Band minimum with Raman-type spin–orbit coupling, in a square lattice with plane group p4mm

A spin-½ particle in the infinite plane has H = p² + 1.5 p₁σy + 0.3 σz + V, where p₁ and p₂ are the components of −i∇ along ∇x and across it (on the side of ∇y), and

V = −0.3 C₁ + 0.3 C₂ − 0.2 C₃
C₁ = cos x + cos y
C₂ = cos x cos y
C₃ = cos 2x cos 2y

Lengths are in units of a/2π and energies of (2πħ/a)²/2m, for a square of side a. Reciprocal vectors G = (h, j) have integer entries, and |G|² = h² + j². Bound its least energy E₁ over all Bloch vectors.

Bounds are rounded outwards (lower ones down, upper ones up), and squared distances are rounded up. Percentages come from the printed numbers.

Term by term V ≥ −(0.3×2 + 0.3×1 + 0.2×1) = −1.1, and subdividing the cell proves V ≥ v = −0.501. First bound E₀, the least energy of p² + V, whose eigenfunction is positive and so fully symmetric.

function | t = p² | mean square
f₁ = 1 | 0 | 1
f₂ = cos x + cos y | 1 | 1
f₃ = cos x cos y | 2 | 1/4
f₄ = cos 2x + cos 2y | 4 | 1
f₅ = cos 2x cos y + cos x cos 2y | 5 | 1/2
f₆ = cos 2x cos 2y | 8 | 1/4
f₇ = cos 3x cos 2y + cos 2x cos 3y | 13 | 1/2

C₁f₁ = f₂
C₂f₁ = f₃
C₃f₁ = f₆
Vf₁ = −0.3 f₂ + 0.3 f₃ − 0.2 f₆
C₁f₂ = f₁ + 2 f₃ + (1/2) f₄
C₂f₂ = (1/2) f₂ + (1/2) f₅
C₃f₂ = (1/2) f₅ + (1/2) f₇
Vf₂ = −0.3 f₁ + 0.15 f₂ − 0.6 f₃ − 0.15 f₄ + 0.05 f₅ − 0.1 f₇

Orthogonal to f₁ and f₂, p² + V ≥ t + v ≥ 2 − 0.501 = 1.499. So E = −0.079 is a lower bound if the Schur complement of p² + V − E on f₁ and f₂ is nonnegative. Each other function lowers that by at most the product of its couplings over t + v − E, which leaves [[a, b], [b, c]], with
a = 0.079 − 0.0225/1.578 − 0.01/7.578 ≥ 0.0634
c = 1.229 − 0.09/1.578 − 0.0225/3.578 − 0.00125/4.578 − 0.005/12.578 ≥ 1.165
|b| = |−0.3 + 0.045/1.578| ≤ 0.2715
As a > 0 and ac ≥ b², E₀ ≥ −0.079. From above, f₁ + u f₂ has energy (−0.6 u + 1.15 u²)/(1 + u²), and u = 0.25 gives E₀ ≤ −0.073. More functions give −0.0781 ≤ E₀ ≤ −0.0780.

Without V the least energy is min [p² − √(2.25 p² + 0.09)] = −0.6025, so E₁ ≥ −1.104. Multiplying the minimizing spinor plane wave by that eigenfunction gives E₁ ≤ E₀ − 0.6025 ≤ −0.680. Completing squares, H = (p₁ + 0.75σy)² + p₂² − 0.5625 + 0.3σz + V. A gauge field, even a matrix one, can't bring the kinetic energy below that of the spinor's modulus, so this diamagnetic inequality gives E₁ ≥ E₀ − 0.5625 − 0.3 ≥ −0.941. Or give a share s of p² to the spin terms and the rest to V, and add the two parts' least energies. These rows include the best of s = 0.1, 0.2, …, 0.9:

s | spin part ≥ | lattice part ≥ | E₁ ≥
0.7 | −0.832 | −0.158 | −0.990
0.9 | −0.661 | −0.229 | −0.890

V's symmetries that keep the two axes, with the spin turned to match and time reversed for each reflection, leave 1/4 of the zone, a quadrilateral with corners Γ = (0, 0), X = (1/2, 0), X′ = (0, 1/2) and M = (1/2, 1/2). Keep 138 spinor waves, and use H ≥ p² − 1.5 |p| − 0.801 on the rest, with |p| ≥ |G| − max |k|, in a Schur complement at energy 0.5, to get a lower matrix. Cut the domain into cells, and let μ be the lower matrix's least eigenvalue at k, which is at most the lowest band there. For any point c, μ − |k − c|² is concave in k, so its least value at the corners bounds the whole cell. With rounded entries, eight triangles give E₁ ≥ −0.695:

corners | μ there | c | squared distance to c | least difference
Γ, X′, (1/4, 1/4) | −0.647, −0.469, −0.635 | (0.11, 0.11) | 0.025, 0.165, 0.040 | −0.675
Γ, (1/4, 0), (1/4, 1/4) | −0.647, −0.691, −0.635 | (0.21, 0.01) | 0.045, 0.002, 0.060 | −0.695
(1/4, 0), (3/8, 0), (5/16, 1/16) | −0.691, −0.689, −0.689 | (0.3, 0) | 0.003, 0.006, 0.005 | −0.695
(1/4, 0), (3/8, 1/8), (1/4, 1/4) | −0.691, −0.675, −0.635 | (0.28, 0.03) | 0.002, 0.019, 0.050 | −0.694
(1/4, 1/4), X′, M | −0.635, −0.469, −0.506 | (1/4, 1/4) | 0, 0.125, 0.125 | −0.635
(1/4, 1/4), X, M | −0.635, −0.681, −0.506 | (0.42, 0.08) | 0.058, 0.013, 0.183 | −0.694
(5/16, 1/16), (3/8, 0), (3/8, 1/8) | −0.689, −0.689, −0.675 | (0.34, 0.03) | 0.002, 0.003, 0.011 | −0.692
(3/8, 0), X, (3/8, 1/8) | −0.689, −0.681, −0.675 | (0.41, 0.01) | 0.002, 0.009, 0.015 | −0.691

Ritz's value at (19/64, 0), found by the bisection below, gives E₁ ≤ −0.692045. The slack is the distance to the best upper bound, as a share of E₀ − E₁ ≈ 0.614. Now bisect the worst cell repeatedly, each half keeping its parent's bound if that is better. Here the corner values and distances aren't rounded.

method | E₁ ≥ | slack | time
diamagnetic | −0.941 | 41% | –
sharing, s = 0.9 | −0.890 | 32% | –
two triangles | −0.733 | 6.7% | 38 ms
eight triangles | −0.6937 | 0.27% | 0.2 s
30 triangles | −0.692047 | 0.00033% | 0.8 s

So −0.692047 ≤ E₁ ≤ −0.692045. At Γ the band is at least −0.647, so the minimum isn't there. The spin terms gain between 1.01 and 1.02 times what they do without V. At other couplings:

spin–orbit terms times | E₀ − E₁ | without V | a near-best k
0.5 | [0.312, 0.313] | 0.300 | (0, 0)
1 | [0.613, 0.615] | 0.603 | (0.30, 0)
1.5 | [1.284, 1.285] | 1.283 | (0.11, 0)